Ground-state bootstrap of a soft mode with three components

On the whole of ℝ³, with ħ = 1, H = ½(p_x² + p_y² + p_z²) + V and
  V = (x² + y² + z²) + 0.25(x² + y² + z²)² + 3(x²y² + x²z² + y²z²) + 0.25(x² + y² + z²)³ + 3x².
Bound the ground energy E₀ on both sides.

Bounds, including derived ones, are rounded outwards (lower ones down, upper ones up). Widths and growth factors come from the printed numbers, and keep two significant digits.

Expanded, V = 0.25x⁶ + 0.75x⁴y² + 0.75x⁴z² + 0.75x²y⁴ + 1.5x²y²z² + 0.75x²z⁴ + 0.25y⁶ + 0.75y⁴z² + 0.75y²z⁴ + 0.25z⁶ + 0.25x⁴ + 3.5x²y² + 3.5x²z² + 0.25y⁴ + 3.5y²z² + 0.25z⁴ + 4x² + y² + z². The ground state is invariant under z → −z, y → −y, x → −x and (y, z) → (z, y). The partial derivatives of V are
  V_x = 1.5x⁵ + 3x³y² + 3x³z² + 1.5xy⁴ + 3xy²z² + 1.5xz⁴ + x³ + 7xy² + 7xz² + 8x
  V_y = 1.5x⁴y + 3x²y³ + 3x²yz² + 1.5y⁵ + 3y³z² + 1.5yz⁴ + 7x²y + y³ + 7yz² + 2y
  V_z = 1.5x⁴z + 3x²y²z + 3x²z³ + 1.5y⁴z + 3y²z³ + 1.5z⁵ + 7x²z + 7y²z + z³ + 2z
Stationarity, ⟨[H, O]⟩ = 0, gives
  O = xp_x: ⟨p_x²⟩ = 1.5⟨x⁶⟩ + 3⟨x⁴y²⟩ + 3⟨x⁴z²⟩ + 1.5⟨x²y⁴⟩ + 3⟨x²y²z²⟩ + 1.5⟨x²z⁴⟩ + ⟨x⁴⟩ + 7⟨x²y²⟩ + 7⟨x²z²⟩ + 8⟨x²⟩
  O = yp_y: ⟨p_y²⟩ = 1.5⟨x⁴y²⟩ + 3⟨x²y⁴⟩ + 3⟨x²y²z²⟩ + 1.5⟨y⁶⟩ + 3⟨y⁴z²⟩ + 1.5⟨y²z⁴⟩ + 7⟨x²y²⟩ + ⟨y⁴⟩ + 7⟨y²z²⟩ + 2⟨y²⟩
So E₀ = ⟨ε⟩, with ε = x⁶ + 3x⁴y² + 3x⁴z² + 3x²y⁴ + 6x²y²z² + 3x²z⁴ + y⁶ + 3y⁴z² + 3y²z⁴ + z⁶ + 0.75x⁴ + 10.5x²y² + 10.5x²z² + 0.75y⁴ + 10.5y²z² + 0.75z⁴ + 8x² + 2y² + 2z².

Every state has ⟨O†O⟩ ≥ 0, and the ground state also has ⟨O†[H, O]⟩ ≥ 0, as O cannot lower its energy. For O = ∂_x + W, with a polynomial W, these are ⟨P⟩ ≥ 0 and ⟨N⟩ ≥ 0, where
  P = xV_x + W² − W_x, N = ½V_xx − 2WV_x + 0.5|∇W|², and likewise in the other variables.

From below:
  O = ∂_x + 3.1x + 0.2x³ + 0.8xy² + 0.8xz²: P₁ = 1.54x⁶ + 3.32x⁴y² + 3.32x⁴z² + 2.14x²y⁴ + 4.28x²y²z² + 2.14x²z⁴ + 2.24x⁴ + 11.96x²y² + 11.96x²z² + 17.01x² − 0.8y² − 0.8z² − 3.1
  O = ∂_y + 2.1y + 0.7x²y + 0.3y³ + 0.9yz²: P₂ = 1.99x⁴y² + 3.42x²y⁴ + 4.26x²y²z² + 1.59y⁶ + 3.54y⁴z² + 2.31y²z⁴ + 9.94x²y² + 2.26y⁴ + 10.78y²z² − 0.7x² + 5.51y² − 0.9z² − 2.1
  O = ∂_z + 2.1z + 0.7x²z + 0.9y²z + 0.3z³: P₃ = 1.99x⁴z² + 4.26x²y²z² + 3.42x²z⁴ + 2.31y⁴z² + 3.54y²z⁴ + 1.59z⁶ + 9.94x²z² + 10.78y²z² + 2.26z⁴ − 0.7x² − 0.9y² + 5.51z² − 2.1
  ε − 0.5P₁ − 0.49P₂ − 0.49P₃ = 0.23x⁶ + 0.3649x⁴y² + 0.3649x⁴z² + 0.2542x²y⁴ − 0.3148x²y²z² + 0.2542x²z⁴ + 0.2209y⁶ + 0.1335y⁴z² + 0.1335y²z⁴ + 0.2209z⁶ − 0.37x⁴ − 0.3506x²y² − 0.3506x²z² − 0.3574y⁴ − 0.0644y²z² − 0.3574z⁴ + 0.181x² + 0.1411y² + 0.1411z² + 3.608
This equals 3.603 + Σ vᵀGv, where the positive pivots of G's Gaussian elimination show that it is a sum of squares:
  v = (z², y², 1), G = [0.0044, 0.00408, −0.00365; 0.00408, 0.0044, −0.00365; −0.00365, −0.00365, 0.005], pivots ≈ 0.0044, 6.2×10⁻⁴, 0.0019
  v = (xz², xy², x³, x), G = [0.06744, 0.0482, 0.0845, −0.09689; 0.0482, 0.06744, 0.0845, −0.09689; 0.0845, 0.0845, 0.23, −0.185; −0.09689, −0.09689, −0.185, 0.181], pivots ≈ 0.067, 0.033, 0.11, 9.5×10⁻⁴
  v = (yz², y³, x²y, y), G = [0.08682, 0.02334, −0.1028, −0.01814; 0.02334, 0.2209, 0.09338, −0.1809; −0.1028, 0.09338, 0.1959, −0.07841; −0.01814, −0.1809, −0.07841, 0.1484], pivots ≈ 0.087, 0.21, 0.0059, 1.8×10⁻⁴
  v = (z³, y²z, x²z, z), G = [0.2209, 0.02334, 0.09338, −0.1809; 0.02334, 0.08682, −0.1028, −0.01814; 0.09338, −0.1028, 0.1959, −0.07841; −0.1809, −0.01814, −0.07841, 0.1484], pivots ≈ 0.22, 0.084, 0.0059, 1.8×10⁻⁴
Hence E₀ ≥ 3.603.

Give weight 1 to x, y and z and weight 3 to each momentum. Both conditions, for all O up to a total weight, and stationarity, for products of two such O, form a semidefinite program in the moments. Its least and greatest ⟨H⟩ bound E₀, and its duals are checked exactly. The width between the bounds is relative to the zero-point energy, E₀ − min V ≈ 3.64.

constraints | free moments | lower | upper | width | seconds
⟨V⟩ with position moments only | 12 | 0 | none | — | 0.05
weight 3, without ⟨O†[H, O]⟩ ≥ 0 | 12 | 3.613 | none | — | 0.08
weight 3 (23 operators) | 16 | 3.613 | 4.00 | 0.11 | 0.1
weight 4 (47 operators) | 34 | 3.6328 | 3.6440 | 0.0031 | 0.3
weight 5 (86 operators) | 59 | 3.64004 | 3.64037 | 9.1×10⁻⁵ | 0.7
weight 6 (150 operators) | 93 | 3.6401583 | 3.6401669 | 2.4×10⁻⁶ | 2
weight 7 (249 operators) | 145 | 3.64016166 | 3.64016168 | 5.5×10⁻⁹ | 9

Trial states give E₀ ≤ 3.662 (Hartree product) and E₀ ≤ 3.64016167 (24 oscillator states a variable). The bootstrap's upper bound passes the first at weight 4.

With constraints left out at weight 4, each bound's distance from the opposite end of the best interval, [3.64016166, 3.64016167], grows by the factor in brackets:

restriction | lower | upper
no O above weight 3 mixes variables | 3.613 (×3.7) | 3.96 (×83)
no O above weight 3 mixes three variables | 3.6324 (×1.1) | 3.657 (×4.4)
⟨O†O⟩ only without momenta | 2.07 (×210) | 4.30 (×170)
⟨O†[H, O]⟩ ≥ 0 only to weight 3, stationarity kept | 3.617 (×3.1) | 3.6441 (×1.0)
no O of weight 4 acts on y or z | 3.613 (×3.7) | 4.00 (×94)

The same constraints bound other means. The further columns are uncertified.

mean of | certified at weight 4 | a loose optimum at weight 3, without ⟨O†[H, O]⟩ ≥ 0 | Hartree product state
x² | [0.1421, 0.1436] | 0.14 | 0.14
y² | [0.1971, 0.2012] | 0.20 | 0.20
x²y² | [0.0260, 0.0280] | 0.026 | 0.028
y²z² | [0.0346, 0.0392] | 0.036 | 0.038
x⁴ | [0.0598, 0.0628] | 0.064 | 0.059
p_x² | [1.7548, 1.7631] | 1.75 | 1.77

The covariance of x² and y² is in [−0.0029, −0.000007], so they are anticorrelated. O = y − 0.07x²y − 0.09yz² has zero mean, ⟨O[H, O]⟩ ≤ 0.474 and ⟨O²⟩ ≥ 0.1866, so E₁ − E₀ ≤ 2.541 (diagonalization gives 2.491). The variance of y is at least 0.197, so the dipole sum rule makes its polarizability at least 4 × 0.197² ≥ 0.155.